Three-spin clusters in a Heisenberg magnet on an infinite decorated chain of three sites per cell

Site i has spin sᵢ and spin vector Sᵢ (ħ = 1). H is the sum of h over all shifts of the site numbers by multiples of 3. Enclose the ground-state energy per cell, e₀, for
  (a) h = 2S₁·S₂ + 4S₁·S₃ + S₁·S₄ + S₁·S₅, with all spins 1/2
  (b) h = 4S₁·S₂ − S₁·S₃ − S₁·S₄ − S₁·S₅, with all spins 1/2
  (c) h = S₁·S₂ + 2S₁·S₃ + S₁·S₄ + 2S₁·S₅, with all spins 1/2

Bounds are rounded outwards (lower ones down, upper ones up). Percentages come from the rounded numbers as printed.

(a) Giving each term its own lowest eigenvalue, e₀ ≥ −6. On the doublets of three spins ½, the swaps 2Sᵢ·Sⱼ + ½ act as reflections in mirrors 60° apart. So a cluster with couplings u, v, w has the levels −(u + v + w)/4 ± R/2, with R² = u² + v² + w² − uv − uw − vw, and a quartet at (u + v + w)/4. Translates of a term count as the same term. Split h into these parts:
  (4/3)S₁·S₂ + (8/3)S₁·S₃ has R² = 16/9 + 64/9 − 32/9 = 16/3, minimum −1 − 2√3/3
  (2/3)S₁·S₃ + (1/3)S₁·S₄ has R² = 4/9 + 1/9 − 2/9 = 1/3, minimum −1/4 − √3/6
  (2/3)S₁·S₃ + (1/3)S₁·S₅ has R² = 1/3, minimum −1/4 − √3/6
  (2/3)S₁·S₄ + (2/3)S₁·S₅ + (2/3)S₄·S₅ has R² = 4/9 + 4/9 + 4/9 − 4/9 − 4/9 − 4/9 = 0, minimum −1/2
The shared terms add up: 4/3 + 2/3 = 2 for S₁·S₂; 8/3 + 2/3 + 2/3 = 4 for S₁·S₃; 1/3 + 2/3 = 1 for S₁·S₄, S₁·S₅. So e₀ ≥ −2 − √3 ≥ −3.7321.

For an upper bound, take the state, repeated every six sites, with
  S₂ + S₃ (spin 1) and S₁ coupled to spin 1/2 up, with scalar product −1 and ⟨S₁ᶻ⟩ = −1/6, ⟨S₂ᶻ⟩ = ⟨S₃ᶻ⟩ = 1/3
  the singlet S₄·S₆ = −3/4
  S₅ᶻ = 1/2
In a group of sites at its largest spin p, Sᵢ acts as sᵢ/p times the group's spin, and an inner bond gives sᵢsⱼ. The moments follow from a rule: if spins p and q are coupled to total spin S with Sᶻ = S, the first has the mean z component [S(S+1) + p(p+1) − q(q+1)]/(2S + 2). A bond between separate factors of the state gives ⟨Sᵢᶻ⟩⟨Sⱼᶻ⟩. Two cells give e₀ ≤ [2·(−1/2) + 4·(−1/2) + (−1/6)·(1/2) + 4·(−3/4)]/2 = −73/24 ≤ −3.0416.

Hence −3.7321 ≤ e₀ ≤ −3.0416, a gap of 23% of the trial energy's depth below the spectrum's mean (at 0). A ring of 12 sites gives −3.313 (uncertified).

(b) Term by term, e₀ ≥ −15/4. Split h into these parts:
  (10/3)S₁·S₂ − S₁·S₃ has R² = 100/9 + 1 + 10/3 = 139/9, minimum −7/12 − √139/6
  −S₁·S₄ − S₁·S₅ + (2/3)S₄·S₅ has R² = 1 + 1 + 4/9 − 1 + 2/3 + 2/3 = 25/9, minimum −1/2
Here 10/3 + 2/3 = 4 for S₁·S₂. So e₀ ≥ −3.0484.

For an upper bound, take the state, repeated every three sites, with
  the singlet S₁·S₂ = −3/4
  S₃ᶻ = 1/2
This gives ⟨h⟩ = 4·(−3/4) = −3.

Hence −3.0484 ≤ e₀ ≤ −3, a gap of 1.6% of the trial energy's depth below the spectrum's mean (at 0). A ring of 12 sites gives −3.042.

(c) Term by term, e₀ ≥ −9/2. Split h into these parts:
  2S₁·S₃ + S₁·S₅ has R² = 4 + 1 − 2 = 3, minimum −3/4 − √3/2
  S₁·S₄ + S₁·S₅ + S₄·S₅ has R² = 1 + 1 + 1 − 1 − 1 − 1 = 0, minimum −3/4
Here 1 + 1 = 2 for S₁·S₅. So e₀ ≥ −3/2 − √3/2 ≥ −2.3661.

For an upper bound, take the state, repeated every three sites, with
  S₃ + S₅ (spin 1) and S₁ coupled to spin 1/2 up, with scalar product −1 and ⟨S₁ᶻ⟩ = −1/6, ⟨S₃ᶻ⟩ = ⟨S₅ᶻ⟩ = 1/3
This gives ⟨h⟩ = (−1/6)·(1/3) + 2·(−1/2) + (−1/6)·(−1/6) + 2·(−1/2) = −73/36 ≤ −2.0277.

Hence −2.3661 ≤ e₀ ≤ −2.0277, a gap of 17% of the trial energy's depth below the spectrum's mean (at 0). A ring of 12 sites gives −2.064.